Replacing the long-range repulsion in a C₁₂H₁₂ non-Kekulé diradical with one hexagon by a short-range lower bound

The molecule is C₁₂H₁₂, with the SMILES [CH2]C1=CC(=C)C(=C)C(C=C)=C1[CH2]. Its 12 carbons, numbered in that order, have one π orbital each, and the 12 bonds are 1–2–3–4–5, 6–7, 8–9–10, 11–12, 2–11, 4–6, 6–8 and 8–11. The Hamiltonian is H = −t Σ hᵢⱼ + U Σ nᵢ↑nᵢ↓ + Σ Vᵢⱼ(nᵢ − 1)(nⱼ − 1), where hᵢⱼ = Σσ (c†ᵢσ cⱼσ + h.c.) hops along a bond. Here t = 2.4 eV and U = 11.26 eV. The geometry is idealized as flat, with bonds of 1.4 Å, regular rings, radial bonds from the rings and 120° angles in the chains; 11–8–9–10 is trans. The last sum has each pair of atoms once. At r Å apart, Vᵢⱼ is Ohno's form U/√(1 + (Ur/14.4)²) rounded to 0.01 eV, which at the shortest distances gives 7.59 eV at 1.40 Å, 5.25 eV at 2.425 Å and 4.68 eV at 2.80 Å.

E₀ is the lowest energy of this finite Pariser–Parr–Pople model with 12 π electrons. How much of the repulsion can a short-range model keep, while staying below it as an operator?

Bounds are rounded outwards (lower ones down, upper ones up), and the uniform repulsion W is rounded down. Errors come from the printed numbers.

Up to one-body terms the repulsion is ½Σᵢⱼ Vᵢⱼnᵢnⱼ, with Vᵢᵢ = U. Some of its rows are:
atom 1: 11.26, 7.59, 5.25, 3.67, 2.87, 3.28, 2.51, 3.67, 2.87, 2.31, 5.25, 4.68
atom 2: 7.59, 11.26, 7.59, 5.25, 3.67, 4.68, 3.28, 5.25, 3.67, 2.87, 7.59, 5.25
atom 3: 5.25, 7.59, 11.26, 7.59, 5.25, 5.25, 3.67, 4.68, 3.28, 2.77, 5.25, 3.67
atom 4: 3.67, 5.25, 7.59, 11.26, 7.59, 7.59, 5.25, 5.25, 3.67, 3.28, 4.68, 3.28
atom 5: 2.87, 3.67, 5.25, 7.59, 11.26, 5.25, 4.68, 3.67, 2.87, 2.77, 3.28, 2.51
atom 6: 3.28, 4.68, 5.25, 7.59, 5.25, 11.26, 7.59, 7.59, 5.25, 4.68, 5.25, 3.67

Put xᵢ = nᵢ − 1, so that Σxᵢ = 0; all eigenvalues below are on such neutral vectors. If V − W is positive semidefinite on them, dropping ½x·(V − W)x can only lower the energy. This is Onsager's argument, and it leaves the repulsion W and a one-body potential. The simpler model's ground state, tried in the full H, also gives an upper bound. A uniform on-site W can be as large as V's least eigenvalue, 1.576 eV, whose charge pattern is (0.10, −0.35, 0.26, −0.35, 0.09, 0.43, −0.13, −0.46, 0.19, −0.05, 0.43, −0.15). With W = 1.57 eV, the dropped term's mean in H's numerical ground state is spread over V's eigenvectors as follows.

eigenvalue v | ⟨x²⟩ along it | ½(v − 1.57)⟨x²⟩
1.576 | 0.6799 | 0.002
2.161 | 0.6035 | 0.178
2.338 | 0.5783 | 0.222
3.215 | 0.5422 | 0.446
3.818 | 0.4878 | 0.548
4.781 | 0.3410 | 0.547
6.683 | 0.2516 | 0.643
7.026 | 0.1766 | 0.482
8.226 | 0.1750 | 0.582
15.242 | 0.0736 | 0.503
16.533 | 0.0661 | 0.495

A small semidefinite program then chooses, for each of three ranges, a W that is positive semidefinite on neutral vectors and makes that mean nearly least, and V − W ⪰ 0 is checked exactly after rounding. The longest-ranged W is not shown. The table has each entry where some W isn't 0.

atom or pair | V | W on-site | W up to one bond
1 | 11.26 | 5.01 | 5.67
2 | 11.26 | 0.10 | 3.76
3 | 11.26 | 3.83 | 3.77
4 | 11.26 | 0.19 | 3.82
5 | 11.26 | 5.22 | 5.14
6 | 11.26 | 1.64 | 4.11
7 | 11.26 | 3.14 | 4.63
8 | 11.26 | 1.29 | 3.73
9 | 11.26 | 1.52 | 5.00
10 | 11.26 | 4.19 | 5.42
11 | 11.26 | 1.12 | 4.17
12 | 11.26 | 3.81 | 4.79
1–2 | 7.59 | 0 | 1.48
2–3 | 7.59 | 0 | 0.93
2–11 | 7.59 | 0 | 1.16
3–4 | 7.59 | 0 | 1.13
4–5 | 7.59 | 0 | 1.25
4–6 | 7.59 | 0 | 1.15
6–7 | 7.59 | 0 | 1.48
6–8 | 7.59 | 0 | 1.10
8–9 | 7.59 | 0 | 1.21
8–11 | 7.59 | 0 | 1.15
9–10 | 7.59 | 0 | 2.17
11–12 | 7.59 | 0 | 1.36

Each interacting model's energy is certified by Barta's inequality in Lieb's cone of spin-reflection-positive states, in about 5.3 s. The best determinant found, which breaks spin symmetry with |n↑ − n↓| up to 0.64, gives −22.950 eV, which is 1.405 eV above the last row's upper bound. Errors are measured from that bound, as shares of this correlation energy.

W | largest eigenvalue of V − W | dropped term's mean in H's state | Σ⟨nᵢ↑nᵢ↓⟩ in the simpler model | E₀ ≥ | E₀ ≤ | lower bound's error
none (Hartree) | 16.53 | 7.770 | degenerate | −34.153 | – | 697%
uniform on-site | 14.96 | 4.648 | 2.51 | −29.945 | −23.072 | 398%
on-site | 13.97 | 3.223 | 2.25 | −28.107 | −23.678 | 267%
up to one bond | 9.88 | 1.541 | 2.14 | −26.053 | −24.159 | 121%
up to two bonds | 8.31 | 0.985 | 2.09 | −25.425 | −24.249 | 76%
all of V | 0.00 | 0.000 | 1.99 | −24.356 | −24.355 | –

Cutting V off in the fluctuations x, while keeping the one-body potential, isn't safe. Taking U alone or U and the bonds' Vᵢⱼ as W leaves least eigenvalues of −9.68 and −11.31 eV in V − W, and gives energies of about −14.192 and −33.072 eV, the first of which is above E₀.